A parabolic quantum dot with Rashba coupling

An electron in the continuum plane has H = ½π² + ½r² + ½(σ_xπ_y − σ_yπ_x), with π = p, Pauli matrices σ and ħ = m = e = 1. Enclose E, the lowest level with J = L_z + σ_z/2 = 1/2.

Bounds, including intermediate ones, are rounded outwards (lower ones down, upper ones up). Relative gaps and percentages come from the printed numbers.

With n₊ and n₋ circular quanta, L_z = n₊ − n₋ and the energy is 1 + n₊ + n₋. The coupling raises n₊ while turning ↑ to ↓, with the squared element 0.25(n₊ + 1), and raises n₋ while turning ↓ to ↑, with 0.25(n₋ + 1). The sector is a chain with energies aᵢ and bonds bᵢ from i to i + 1:
i | n₊, n₋, spin | aᵢ | bᵢ²
0 | 0, 0, ↑ | 1 | 0.25
1 | 1, 0, ↓ | 2 | 0.25
2 | 1, 1, ↑ | 3 | 0.5
3 | 2, 1, ↓ | 4 | 0.5
4 | 2, 2, ↑ | 5 | 0.75
5 | 3, 2, ↓ | 6 | 0.75
6 | 3, 3, ↑ | 7 | 1
7 | 4, 3, ↓ | 8 | 1

Read as a gauge field, the coupling costs 0.25, and the diamagnetic inequality gives H ≥ 1 − 0.25 = 0.75.

Cutting the chain gives upper bounds. For lower bounds, Cauchy–Schwarz trades each bond b of the tail for shifts −w and −b²/w of its two sites. If the tail then stays above ε, there are at most as many levels below ε as negative pivots dᵢ = aᵢ − ε − bᵢ²/dᵢ₊₁.

Keep 3 sites, with w alternating between 0.17 and 0.13 from b₂ on. Site 3 becomes 4 − 0.13 − 0.5/0.17 ≥ 0.9288, and site 4 becomes 5 − 0.17 − 0.5/0.13 ≥ 0.9838. Every two sites these rise by 0.53 and 0.077. At ε = 0.7736:
  d₂ = 2.2264 − 0.17 ≈ 2.0564
  d₁ = 1.2264 − 0.25/2.0564 ≈ 1.10483
  d₀ = 0.2264 − 0.25/1.10483 ≈ 0.00012
With no negative pivots, E ≥ 0.7736. The plain cut at ε = 0.7753 has
  d₂ = 2.2247
  d₁ = 1.2247 − 0.25/2.2247 ≈ 1.112325
  d₀ = 0.2247 − 0.25/1.112325 ≈ −0.000054
With one negative pivot, E ≤ 0.7753.

Keep 6 sites, with w alternating between 0.13 and 0.15 from b₅ on. Site 6 becomes 7 − 0.15 − 0.75/0.13 ≥ 1.080769230, and site 7 becomes 8 − 0.13 − 1/0.15 ≥ 1.203333333. Every two sites these rise by 0.077 and 0.33. At ε = 0.773787178:
  d₅ = 5.226212822 − 0.13 ≈ 5.09621282
  d₄ = 4.226212822 − 0.75/5.09621282 ≈ 4.079044714
  d₃ = 3.226212822 − 0.5/4.079044714 ≈ 3.1036351022
  d₂ = 2.226212822 − 0.5/3.1036351022 ≈ 2.06511140913
  d₁ = 1.226212822 − 0.25/2.06511140913 ≈ 1.105153977961
  d₀ = 0.226212822 − 0.25/1.105153977961 ≈ 0.000000000090
With no negative pivots, E ≥ 0.773787178. The plain cut at ε = 0.773787235 has
  d₅ = 5.226212765
  d₄ = 4.226212765 − 0.75/5.226213 ≈ 4.0827054
  d₃ = 3.226212765 − 0.5/4.0827054 ≈ 3.10374495
  d₂ = 2.226212765 − 0.5/3.10374495 ≈ 2.065117054
  d₁ = 1.226212765 − 0.25/2.065117054 ≈ 1.10515425187
  d₀ = 0.226212765 − 0.25/1.10515425187 ≈ −0.00000000084
With one negative pivot, E ≤ 0.773787235.

In exact arithmetic, with gaps relative to the oscillator energy 1:
sites | first w | lower | upper | relative gap | seconds
1 | 0.23 | 0.76 | 1.01 | 0.25 | 0.03
2 | 0.13 | 0.772 | 0.793 | 0.021 | 0.04
3 | 0.17 | 0.7736 | 0.7753 | 0.0017 | 0.04
4 | 0.13 | 0.773783 | 0.773848 | 6.5e-5 | 0.04
5 | 0.15 | 0.7737871 | 0.7737894 | 2.3e-6 | 0.04
6 | 0.13 | 0.773787178 | 0.773787235 | 5.7e-8 | 0.04

The eigenstate's weights on sites 0 to 5 are about 0.8214, 0.1681, 0.0099, 5.1e-4, 1.5e-5 and 4.4e-7 (uncertified). They give ⟨σ_z⟩ ≈ 0.663. Second-order perturbation theory from site 0 gives 1 − 0.25/1 ≈ 0.7500, which is below the best lower bound by 2.4% of 1.

The lowest level at six values of J:
J | without the coupling | lower | upper
3/2 | 2 | 1.60820 | 1.60821
1/2 | 1 | 0.77378 | 0.77379
−1/2 | 1 | 0.77378 | 0.77379
−3/2 | 2 | 1.60820 | 1.60821
−5/2 | 3 | 2.47084 | 2.47085
−7/2 | 4 | 3.35078 | 3.35079